Five strictly correlated electrons in a row of four Gaussian dots

On a continuous line, the density ρ is a sum of normalized peaks, with weights 1 for exp(−x²), 2 for exp(−0.5(x − 4)²), 1 for exp(−(x − 8)²) and 1 for exp(−(x − 11)²). Pairs at distance d repel with w = exp(−d/5)/d. V is the least mean repulsion of any plan, a joint distribution of the five positions with density ρ.

Bounds on the repulsion are rounded outwards (lower ones down, upper ones up), but the terms of a sum to the nearest. Gaps come from the printed numbers.

Let N(x) be the mean number to the left of x. For falling, convex w, Seidl's plan is optimal (Colombo, De Pascale and Di Marino): draw t uniformly from (0, 1), and put the electrons where N(x) = t, t + 1, t + 2, t + 3 and t + 4. It keeps the count in every interval as steady as whole numbers allow. Here the electrons' territories meet at x = 1.55, 4.00, 6.45 and 9.50.

To bound its energy, cut t into K equal slices. Since w is convex, a pair's mean repulsion in a slice is at least w at its mean distance (Jensen), and at most the chord of w there, drawn across all distances that the positions' ranges allow (w at the least, if they are unbounded). For K = 5, with the chords from unrounded positions:
t | ranges of the positions | mean positions | repulsion ≥ | ≤
0 to 0.2 | −∞ to −0.60, 1.55 to 2.72, 4.00 to 4.25, 6.45 to 7.41, 9.50 to 10.41 | −0.990, 2.286, 4.126, 7.050, 10.053 | 0.1585 + 0.0703 + 0.0249 + 0.0099 + 0.3762 + 0.0810 + 0.0272 + 0.1906 + 0.0516 + 0.1826 ≥ 1.172 | 1.486
0.2 to 0.4 | −0.60 to −0.18, 2.72 to 3.16, 4.25 to 4.52, 7.41 to 7.82, 10.41 to 10.82 | −0.376, 2.955, 4.386, 7.625, 10.624 | 0.1542 + 0.0810 + 0.0252 + 0.0101 + 0.5249 + 0.0841 + 0.0281 + 0.1615 + 0.0460 + 0.1830 ≥ 1.298 | 1.362
0.4 to 0.6 | −0.18 to 0.18, 3.16 to 3.48, 4.52 to 4.84, 7.82 to 8.18, 10.82 to 11.18 | 0.000, 3.323, 4.677, 8.000, 11.000 | 0.1548 + 0.0839 + 0.0252 + 0.0101 + 0.5633 + 0.0839 + 0.0281 + 0.1548 + 0.0447 + 0.1829 ≥ 1.331 | 1.388
0.6 to 0.8 | 0.18 to 0.59, 3.48 to 3.75, 4.84 to 5.28, 8.18 to 8.59, 11.18 to 11.60 | 0.375, 3.614, 5.045, 8.376, 11.376 | 0.1615 + 0.0841 + 0.0252 + 0.0101 + 0.5249 + 0.0810 + 0.0273 + 0.1542 + 0.0445 + 0.1829 ≥ 1.295 | 1.359
0.8 to 1 | 0.59 to 1.55, 3.75 to 4.00, 5.28 to 6.45, 8.59 to 9.50, 11.60 to ∞ | 0.95, 3.87, 5.71, 8.95, 11.99 | 0.1910 + 0.0811 + 0.0252 + 0.0100 + 0.3762 + 0.0713 + 0.0243 + 0.1614 + 0.0453 + 0.1791 ≥ 1.164 | 1.473

Averaging over the slices, with the last upper bound standing for V in gap/V:
K | V ≥ | V ≤ | gap/V | time
1 | 1.23 | no bound | – | 0.02 s
2 | 1.23 | 2.24 | 80% | 0.03 s
5 | 1.2520 | 1.4136 | 13% | 0.06 s
20 | 1.2572 | 1.2704 | 1.0% | 0.2 s
100 | 1.25763 | 1.25853 | 0.072% | 1 s
500 | 1.257670 | 1.257758 | 0.0070% | 5 s

The dual certificate is the Kantorovich potential u, whose slope at x is the leftward force from the other electrons when one is at x. With u(−∞) = 0, uncertified and from unrounded positions:
x | ρ | N(x) | the others | u′ | u
−1 | 0.21 | 0.079 | 2.2, 4.1, 7.0, 10.0 | 0.12 | 0.33
0 | 0.56 | 0.500 | 3.3, 4.7, 8.0, 11.0 | 0.12 | 0.45
1 | 0.22 | 0.924 | 3.9, 5.8, 9.0, 12.0 | 0.15 | 0.59
2 | 0.12 | 1.043 | −1.2, 4.1, 6.8, 9.8 | 0.18 | 0.74
3 | 0.48 | 1.317 | −0.3, 4.4, 7.7, 10.7 | 0.45 | 1.05
5 | 0.48 | 2.683 | 0.3, 3.6, 8.3, 11.3 | −0.43 | 1.08
6 | 0.12 | 2.957 | 1.2, 3.9, 9.2, 12.2 | −0.15 | 0.79
7 | 0.22 | 3.076 | −1.0, 2.2, 4.1, 10.0 | −0.05 | 0.71
8 | 0.56 | 3.500 | 0.0, 3.3, 4.7, 11.0 | −0.02 | 0.68
9 | 0.22 | 3.924 | 1.0, 3.9, 5.8, 12.0 | −0.02 | 0.65
10 | 0.22 | 4.076 | −1.0, 2.2, 4.1, 7.0 | −0.13 | 0.57
11 | 0.56 | 4.500 | 0.0, 3.3, 4.7, 8.0 | −0.13 | 0.45
12 | 0.21 | 4.921 | 1.0, 3.9, 5.8, 9.0 | −0.12 | 0.32

Moving the peaks, with their shapes fixed (K = 200):
centres | V ≥ | V ≤
0, 2, 4, 5.5 | 2.98556 | 2.98617
0, 3, 6, 8.25 | 1.79834 | 1.79875
0, 6, 12, 16.5 | 0.81107 | 0.81153
0, 8, 16, 22 | 0.64203 | 0.64268